Four-photon Rabi model with a Kerr term: can a converged truncation be trusted?

A doublet (σz = ±1, σ₊ = σ₋† = |↑⟩⟨↓|) couples to an untruncated oscillator a. In units of a's quantum,
H = a†a + 0.5σz + 0.012a†²a² + 0.004(a⁴ + a†⁴)(σ₊ + σ₋).
Among the states that H connects to |1,↓⟩ (one quantum), the lowest level seems to settle when a few are kept. Is that plateau the sector's ground energy?

Bounds are rounded outwards (lower ones down, upper ones up). Gaps and percentages come from the printed numbers, and the percentage for the plateau is rounded up.

a⁴σ₊ annihilates |1,↓⟩, and a†⁴σ₊ and a†⁴σ₋ alternately generate |1,↓⟩, |5,↑⟩, |9,↓⟩, |13,↑⟩, |17,↓⟩, …. In this chain d(n) = ⟨n|H|n⟩ and β(n) = ⟨n−1|H|n⟩², counting sites from 0.
|8j+1,↓⟩: d(2j) = (8j+1) − 0.5 + 0.012(8j+1)(8j) = 0.768j² + 8.096j + 0.5, β(2j) = 0.000016(8j+1)(8j)(8j−1)(8j−2).
|8j+5,↑⟩: d(2j+1) = (8j+5) + 0.5 + 0.012(8j+5)(8j+4) = 0.768j² + 8.864j + 5.74, β(2j+1) = 0.000016(8j+5)(8j+4)(8j+3)(8j+2).
Thus d = 0.5, 5.74, 9.364, 15.372, 19.764, 26.54, 31.7, 39.244, … and β = 0, 0.00192, 0.048384, 0.27456, 0.91392, 2.29824, 4.8576, 9.120384, ….

Cut after sites 1, 2, 3, 4, 6 and 8, the chain gives the upper bounds 0.49963362, 0.49963324, 0.49963324, 0.49963324, 0.49963324 and 0.49963324.

Further along, a flat wave of alternating sign has about this energy:
n | (d(n) + d(n+1))/2 | β(n+1) | β(n+2) | mean d minus both √β
2 | 12.368 | 0.27456 | 0.91392 | 10.9
4 | 23.152 | 2.29824 | 4.8576 | 19.4
10 | 64.72 | 57.21408 | 81.360384 | 48.1
20 | 164.72 | 777.51744 | 937.584384 | 106
40 | 479.92 | 11432.74176 | 12593.328384 | 261
100 | 2347.12 | 424118.74752 | 441188.208384 | 1032
200 | 8531.12 | 6669017.01312 | 6802811.568384 | 3340
400 | 32419.12 | 105778016.10432 | 106837443.888384 | 11798

For any weight q > 0, a link can lower the energy by at most qψ(n)² + (β/q)ψ(n−1)², by a completed square. So H ≥ diag R, with R(n) = d(n) − q(n) − β(n+1)/q(n+1) and q(0) = 0. The weights q(2j) = 0.01(8j+1)(8j) and q(2j+1) = 0.01(8j+5)(8j+4) give
R(2j) = 0.768j² + 8.096j + 0.5 − 0.01(8j+1)(8j) − 0.0016(8j+3)(8j+2) = 0.0256j² + 7.952j + 0.4904,
R(2j+1) = 0.768j² + 8.864j + 5.74 − 0.01(8j+5)(8j+4) − 0.0016(8j+7)(8j+6) = 0.0256j² + 7.9776j + 5.4728.
So the lowest energy is E ≥ R(0) = 0.4904.

Now keep up to 4 sites exact. Beyond site 3, R(n) ≥ R(4) = 16.4968 ≥ x = 0.49962, so there the pivots of H − x, eliminated inwards by p(n) = d(n) − x − β(n+1)/p(n+1), are at least q(n). From q(4) = 2.72, rounding down:
p(3): 14.87238 − 0.91392/2.72 → 14.53638
p(2): 8.86438 − 0.27456/14.53638 → 8.84549
p(1): 5.24038 − 0.048384/8.84549 → 5.23491
p(0): 0.00038 − 0.00192/5.23491 → 0.00001
All are positive, so E ≥ 0.49962. Each row below is a separate certificate, whose pivots keep more digits than the worked ones. With S = d(0) − E ≈ 3.67e-4:
last site kept | lower (pivots) | upper (chain cut there) | gap/S | time
1 | 0.4996288 | 0.4996337 | 0.013 | 6 ms
2 | 0.4996332236 | 0.4996332315 | 2.2e-5 | 5 ms
3 | 0.4996332305 | 0.4996332307 | 5.4e-7 | 6 ms

So the plateau is the lowest level, to within 0.003% of S. The last trial state peaks on site 0, |1,↓⟩, with ⟨a†a⟩ ≈ 1.00 and ⟨σz⟩ ≈ −1.000 (uncertified). The first bound is short by 2516% of S.